Two qubits with ZZ coupling, and one mode with anisotropic coupling

With Pauli matrices X, Y, Z and an untruncated oscillator a, in units of a's quantum,
H = 0.25(Z₁ + Z₂) + 0.25Z₁Z₂ + a†a + [(0.8(X₁ + X₂) + 0.4i(Y₁ + Y₂))a† + h.c.].
Bound the ground energy E from below, by sums of squares and by constraints on the ground state's moments.

Bounds are rounded outwards (lower ones down, upper ones up). Gaps and percentages come from the printed numbers, unless stated otherwise.

H is real and commutes with Z₁Z₂(−1)^(a†a) and the relabelling (2 → 1, 1 → 2). A Ritz state with up to 16 quanta gives E ≤ −2.69382, which is S ≈ 2.44 below the uncoupled level at −0.250. Dropping the square A†A with A = 0.8(X₁ + X₂) + 0.4i(Y₁ + Y₂) + a leaves −1.6 + 0.89(Z₁ + Z₂) − 1.28X₁X₂ − 0.32Y₁Y₂ + 0.25Z₁Z₂, so E ≥ −3.4500, a gap of 0.31 S.

Any other squares A†A may be dropped too, if what remains acts on the qubits alone. Letting A combine a, a† and qubit operators of the same symmetry gives −2.8661, closing 77% of that gap. Further terms in A, the best pair first, with the runners-up in brackets:
X₁X₂a and X₁X₂a†: −2.8604, 78% closed (in their place, the pair with Z₁Z₂a would reach about −2.8638 and that with Y₁Y₂a −2.8646).

Pruned and rounded, such a certificate is H = R + Σ Qᵢⱼvᵢ†vⱼ, with Q positive semidefinite and given by its lower triangle:
v = (X₁ + X₂, i(Y₁ + Y₂), X₁Z₂ + Z₁X₂, i(Y₁Z₂ + Z₁Y₂), a, a†),
Q = [0.656; −0.055, 0.257; 0.041, −0.177, 0.124; −0.038, 0.017, −0.012, 0.004; 0.602, 0.203, −0.137, −0.021, 0.81; 0.198, −0.197, 0.137, −0.021, 0, 0.19].
Expanding reproduces H's terms with oscillators, here up to adjoints and relabelling:
X₁a: 0.602 + 0.198 = 0.8
iY₁a: −0.203 − 0.197 = −0.4
a†a: 0.81 + 0.19 = 1
X₁Z₂a: −0.137 + 0.137 = 0
iY₁Z₂a: 0.021 − 0.021 = 0
What remains is R = −2.272 − 0.612X₁X₂ − 0.61(Y₁Y₂ + Z₁Z₂), whose lowest eigenvalue gives E ≥ −2.884. This short version closes 75% of the first gap.

Allowing every A that is linear in the oscillator is the same as minimizing ⟨H⟩ over moments of degree 2 with all ⟨A†A⟩ ≥ 0, and gives −2.7072. An eigenstate also has ⟨[H, O]⟩ = 0, which that optimum violates. Of the most violated cases, these four gain most, with shares from unrounded bounds:
[H, X₁a] = −0.8 + 0.4Z₁ − 0.8X₁X₂ − 0.4iX₁Y₂ − X₁a + 0.5iY₁a + 0.5iY₁Z₂a − 0.8(Z₁a² − Z₁a†a) has the mean 0.093. Imposed alone, it closes 1.0% of what is left.
[H, iY₁Z₂a] = 0.4Z₂ − 0.4iY₁X₂ + 0.8(Y₁Y₂ − Z₁Z₂) + 0.5X₁a + 0.5X₁Z₂a − iY₁Z₂a + 0.8i(Y₁X₂a² − Y₁X₂a†a) + 1.6(Y₁Y₂a² + Y₁Y₂a†a − Z₁Z₂a² − Z₁Z₂a†a) has the mean 0.048. Imposed alone, it closes under 1% of what is left.
[H, iY₁a] = 0.4 − 0.8Z₁ − 0.8iY₁X₂ + 0.4Y₁Y₂ + 0.5X₁a − iY₁a + 0.5X₁Z₂a − 1.6(Z₁a² + Z₁a†a) has the mean 0.11. Imposed alone, it closes under 1% of what is left.
[H, X₁Z₂a] = −0.8Z₂ − 0.4(X₁X₂ − Z₁Z₂) − 0.8iX₁Y₂ + 0.5iY₁a − X₁Z₂a + 0.5iY₁Z₂a + 0.8(X₁X₂a² − X₁X₂a†a − Z₁Z₂a² + Z₁Z₂a†a) − 1.6i(X₁Y₂a² + X₁Y₂a†a) has the mean −0.069. Imposed alone, it closes under 1% of what is left.
A ground state has ⟨O†[H, O]⟩ ≥ 0 as well, since O cannot lower its energy. One case limits the fourth moment:
O = a²: ⟨1.6(X₁a†²a + X₂a†²a) + 0.8i(Y₁a†²a + Y₂a†²a) + 2a†²a²⟩ ≤ 0.

In the table O runs over the products whose commutator fits the degree, and ⟨Oᵢ†[H, Oⱼ]⟩ is a positive matrix.
constraints | moments | lower bound | gap/S | time
degree 2: squares | 19 | −2.7072 | 0.0055 | 10 ms
and [H, O] | 19 | −2.7062 | 0.0051 | 20 ms
and O†[H, O] | 19 | −2.7062 | 0.0051 | 30 ms
degree 4: squares alone | 44 | −2.7072 | 0.0055 | 30 ms
and O†[H, O] for O = a² | 44 | −2.7047 | 0.0045 | 20 ms
and [H, O] | 44 | −2.6992 | 0.0022 | 20 ms
and O†[H, O] | 44 | −2.69396* | 5.7e-5 | 60 ms
*Proved, but the solver was too inaccurate to tell whether these constraints give more.
Squares of degree 4 alone gain nothing, as their quartic terms cannot cancel. The solver's residuals are bounded with the ground state's ‖aᵏψ‖ ≤ 2.4ᵏ, which follows from taking those powers for O. Maximizing ⟨H⟩ under the last row's constraints gives E ≤ −2.683 with no trial state.

With ⟨H⟩ held below the Ritz bound, the sixth row encloses these moments of the equal mixture of ground states:
moment | first row's optimum (uncertified) | proved
⟨Z₁⟩ | −0.153 | [−0.17, −0.14]
⟨Z₁Z₂⟩ | −0.013 | [−0.02, 0.00]
⟨X₁a⟩ | −1.480 | [−1.50, −1.44]
⟨iY₁a⟩ | 0.131 | [0.11, 0.14]
⟨a²⟩ | 2.263 | [2.20, 2.31]
⟨a†a⟩ | 2.317 | [2.21, 2.36]